Energy bounds for the spin-½ Heisenberg–Ising chain with period-doubling bonds

An infinite chain has spins Sₙ of length ½ (ħ = 1). A bond of type A adds 0.75 Sₙ·Sₙ₊₁ to H, and one of type B adds SᶻₙSᶻₙ₊₁. The letters are those of the infinite word that A → AB, B → AA generates. Bound the ground-state energy per site, e.

Bounds are rounded outwards (lower ones down, upper ones up). Gaps come from the printed bounds.

The word begins ABAAABABABAAABAAABAAABAB. The letter counts transform by [[1, 2], [1, 0]], with leading eigenvalue 2, so A and B have frequencies 2/3 and 1/3. Counting longer words in the substituted ones gives theirs likewise. Share each term equally among the windows of three spins that hold it. H is the sum of the windows' operators, so e is at least the mean of their lowest levels.

bonds | frequency | operator | lowest level
AA | 1/3 | 0.375 S₁·S₂ + 0.375 S₂·S₃ | −0.375
AB | 1/3 | 0.375 S₁·S₂ + 0.5 Sᶻ₂Sᶻ₃ | −(3 + 2√13)/32 ≈ −0.3191
BA | 1/3 | 0.5 Sᶻ₁Sᶻ₂ + 0.375 S₂·S₃ | −(3 + 2√13)/32 ≈ −0.3191

So e ≥ −0.3378.

On four spins equal shares give −0.3470. Shares may depend on the word, if they still add up along the chain. These optimized and rounded ones do better:

bonds | frequency | operator | lowest level
AAA | 1/6 | 0.25 S₁·S₂ + 0.25 S₂·S₃ + 0.25 S₃·S₄ | −(3 + 2√3)/16 ≈ −0.40401
AAB | 1/6 | 0.25 S₁·S₂ + 0.5 S₂·S₃ + 0.5 Sᶻ₃Sᶻ₄ | −0.46864
ABA | 1/3 | 0 | 0
BAA | 1/6 | 0.5 Sᶻ₁Sᶻ₂ + 0.5 S₂·S₃ + 0.25 S₃·S₄ | −0.46864
BAB | 1/6 | 0.5 Sᶻ₁Sᶻ₂ + 0.75 S₂·S₃ + 0.5 Sᶻ₃Sᶻ₄ | −(3 + 2√13)/16 ≈ −0.63819

So e ≥ −0.3300.

On five spins equal shares give −0.3267. These optimized and rounded ones do better:

bonds | frequency | operator | lowest level
AAAB | 1/6 | 0.15 S₁·S₂ + 0.25 S₂·S₃ + 0.35 S₃·S₄ + 0.3 Sᶻ₄Sᶻ₅ | −0.4248
AABA | 1/6 | 0.1 S₁·S₂ + 0.2 S₂·S₃ + 0.2 Sᶻ₃Sᶻ₄ + 0.05 S₄·S₅ | −0.2124
ABAA | 1/6 | 0.05 S₁·S₂ + 0.2 Sᶻ₂Sᶻ₃ + 0.2 S₃·S₄ + 0.1 S₄·S₅ | −0.2124
ABAB | 1/6 | 0.05 S₁·S₂ + 0.3 Sᶻ₂Sᶻ₃ + 0.3 S₃·S₄ + 0.2 Sᶻ₄Sᶻ₅ | −0.2928
BAAA | 1/6 | 0.3 Sᶻ₁Sᶻ₂ + 0.35 S₂·S₃ + 0.3 S₃·S₄ + 0.15 S₄·S₅ | −0.4414
BABA | 1/6 | 0.2 Sᶻ₁Sᶻ₂ + 0.35 S₂·S₃ + 0.3 Sᶻ₃Sᶻ₄ + 0.05 S₄·S₅ | −0.3262

So e ≥ −0.3184.

From above, cut the chain into blocks in symmetrized ground states, so that cut bonds average to zero. For example, open blocks have ground energies −0.563 for A, −0.250 for B, −1.212 for AAA, −0.945 for AAB, −1.166 for ABA and −0.813 for BAB. Optimized cuts give e ≤ −0.281 for blocks of up to 2 spins, −0.299 for 4, −0.302 for 6, −0.3049 for 8, −0.3050 for 10, −0.3069 for 12 and −0.3072 for 14. With up to six, the main blocks are ABAAA (38% of the spins), AAABA (37%) and AAA (17%). After 10 substitutions A and B become blocks of 1024 and 1024 spins that tile the chain with the frequencies of A and B. On them, matrix-product states of bond dimension 16 have energies of at most −318.32 and −318.32, so the mean energy over the mean length gives e ≤ −0.3108.

In the optimized lower bounds below, each window may pass to the next any operator on their common spins, which can beat the shares printed above. A gap is the distance to −0.3108, as a fraction of |e| ≈ 0.3108.

spins | words | equal shares | gap | optimized | gap | time
3 | 3 | −0.3378 | 8.7% | −0.3378 | 8.7% | 0.06 s
4 | 5 | −0.3470 | 12% | −0.328 | 5.5% | 0.2 s
5 | 6 | −0.3267 | 5.1% | −0.3167 | 1.9% | 0.3 s
6 | 8 | −0.331 | 6.5% | −0.3166 | 1.9% | 0.8 s
7 | 10 | −0.322 | 3.6% | −0.3135 | 0.87% | 8 s

Hence −0.3135 ≤ e ≤ −0.3108. The lower bound comes from the optimized windows of seven spins in this table, by a separate certificate that is not printed.